Consistent marginals for the spin-½ Heisenberg two-leg ladder

Each cell n ∈ ℤ has spins aₙ and bₙ of length ½ (ħ = 1), and

H = Σₙ [−aₙ·aₙ₊₁ − bₙ·bₙ₊₁ + aₙ·bₙ].

Bound the ground-state energy per cell, e, by requiring a cluster's density matrix to look translation invariant.

Gaps and percentages come from the printed, rounded numbers, unless stated otherwise.

On the consecutive sites a₁, b₁, a₂, b₂, a₃, b₃ (written a₁…b₃), sharing each term equally among its copies gives

K = −(1/2) (a₁·a₂ + a₂·a₃ + b₁·b₂ + b₂·b₃) + (1/3) (a₁·b₁ + a₂·b₂ + a₃·b₃),

whose translates add up to H. The sectors of K begin at −1.03421 for total spin 0 (5 multiplets), −0.853 for 1 (9), −7/12 for 2 (5) and −0.25 for 3 (1). The lowest is a root of 576λ³ + 240λ² − 452λ − 87. So e ≥ −1.0343 (bounds are verified and rounded outwards). Averaged over translations, the true state has the same reduced density matrix (marginal) on a₁…b₂ and a₂…b₃, and minimizing ⟨K⟩ under that condition raises the bound to −1.0176. To see what matters, each row below requires one more operator to have the same mean on all its copies in the cluster. Each was picked for its gain and simplicity, from up to 13 tried at that step.

operator | copies' means in the previous optimal density matrix | e ≥ | part of the full gain so far
aₙ·bₙ | −0.640, −0.577, −0.640 | −1.0176 | 100%

The multipliers of these conditions add terms that cancel between translates. Rounded, they give the certificate

K′ = −0.5 a₁·a₂ − 0.5 a₂·a₃ − 0.5 b₁·b₂ − 0.5 b₂·b₃ + 0.1 a₁·b₁ + 0.8 a₂·b₂ + 0.1 a₃·b₃.

The sectors of K′ begin at −1.0178 for total spin 0, −0.922 for 1, −0.744 for 2 and −0.25 for 3. The lowest is a root of 1600λ³ + 1040λ² − 1492λ − 909. So e ≥ −1.0178. The last row's −1.0176 uses the multipliers before rounding, in a separate certificate.

On a₁…a₄, equal shares give −1.0088, and equal marginals on a₁…a₃ and a₂…a₄ give −0.9967.

operator | copies' means in the previous optimal density matrix | e ≥ | part of the full gain so far | lost if only this row is dropped (from unrounded values)
aₙ·bₙ | −0.651, −0.584, −0.599 | −0.9992 | 79% | 95%
bₙ·aₙ₊₁ | −0.287, −0.240, −0.253 | −0.9969 | 98% | 13%
(bₙ·aₙ₊₂)(aₙ₊₁·bₙ₊₁) | 0.115, 0.105 | −0.9967 | 100% | 2%

Rounded, the multipliers of these conditions give

K″ = −0.35 a₁·a₂ − 0.3 a₂·a₃ − 0.35 a₃·a₄ − 0.5 b₁·b₂ − 0.5 b₂·b₃ + 0.05 a₁·b₁ + 0.6 a₂·b₂ + 0.35 a₃·b₃ − 0.05 b₁·a₂ + 0.05 b₂·a₃ + 0.05 (b₁·a₃)(a₂·b₂) − 0.05 (b₂·a₄)(a₃·b₃).

The sectors of K″ begin at −0.99731 for total spin ½, −0.913 for 3/2, −0.660 for 5/2 and −0.25 for 7/2. So e ≥ −0.9974. The last row's −0.9967 uses the multipliers before rounding, in a separate certificate.

Matrix-product states of bond dimension χ give e ≤ −0.909 (χ = 2), −0.969 (χ = 4), −0.9788 (χ = 8) and −0.9790 (χ = 16 to 32). The best product state found has −0.7500, so the correlation energy is about 0.2290. The table's three lower bounds impose no condition, equal means for the terms of H, and equal marginals. The gap from the third to −0.9790 is given relative to the correlation energy.

best cluster tried of each length | states | no condition | terms of H | marginals | gap | time
a₁…b₂ | 16 | −1.073 | −1.073 | −1.073 | 41% | 0.4 s
a₁…a₃ | 32 | −1.028 | −1.0176 | −1.0176 | 17% | 0.04 s
a₁…b₃ | 64 | −1.0343 | −1.0176 | −1.0176 | 17% | 0.07 s
a₁…a₄ | 128 | −1.0088 | −0.9972 | −0.9967 | 7.7% | 0.08 s
a₁…b₄ | 256 | −1.019 | −0.9967 | −0.9967 | 7.7% | 0.1 s
a₁…a₅ | 512 | −1.001 | −0.9882 | −0.9877 | 3.8% | 0.2 s
a₁…b₅ | 1024 | −1.010 | −0.9877 | −0.9877 | 3.8% | 0.5 s
a₁…a₆ | 2048 | −0.996 | −0.9840 | −0.9835 | 2.0% | 6 s

Hence −0.9835 ≤ e ≤ −0.9790. The lower bound comes from the marginals on a₁…a₆, by a separate certificate that is not printed. On a₁…a₆, operators outside H close 10% of the gap left at −0.9840.

uncertified mean | optimum on 6 spins | on 11 | trial state
aₙ·aₙ₊₁ | 0.208 | 0.188 | 0.181
bₙ·bₙ₊₁ | 0.208 | 0.188 | 0.181
aₙ·bₙ | −0.602 | −0.608 | −0.617

The optimum has entropy under 0.01 bits on a₁…b₃ but 0.84 on a₁…b₂, a drop that no translation-invariant state can have. On a₁…a₆ the drop is 0.46 bits.

With coefficient g on O = aₙ·bₙ, equal marginals within a₁…a₅ and freshly optimized trial states with χ ≤ 16 give:

g | e ≥ | e ≤ | product state | gap | ⟨O⟩ at the optimum | in the trial state
0.25 | −0.597 | −0.584 | −0.562 | 59% | −0.423 | −0.395
0.5 | −0.712 | −0.696 | −0.625 | 23% | −0.493 | −0.496
1 | −0.9877 | −0.9790 | −0.7500 | 3.8% | −0.604 | −0.617
1.5 | −1.3061 | −1.3022 | −0.8750 | 0.91% | −0.663 | −0.669
2 | −1.6461 | −1.6442 | −1.0000 | 0.29% | −0.694 | −0.696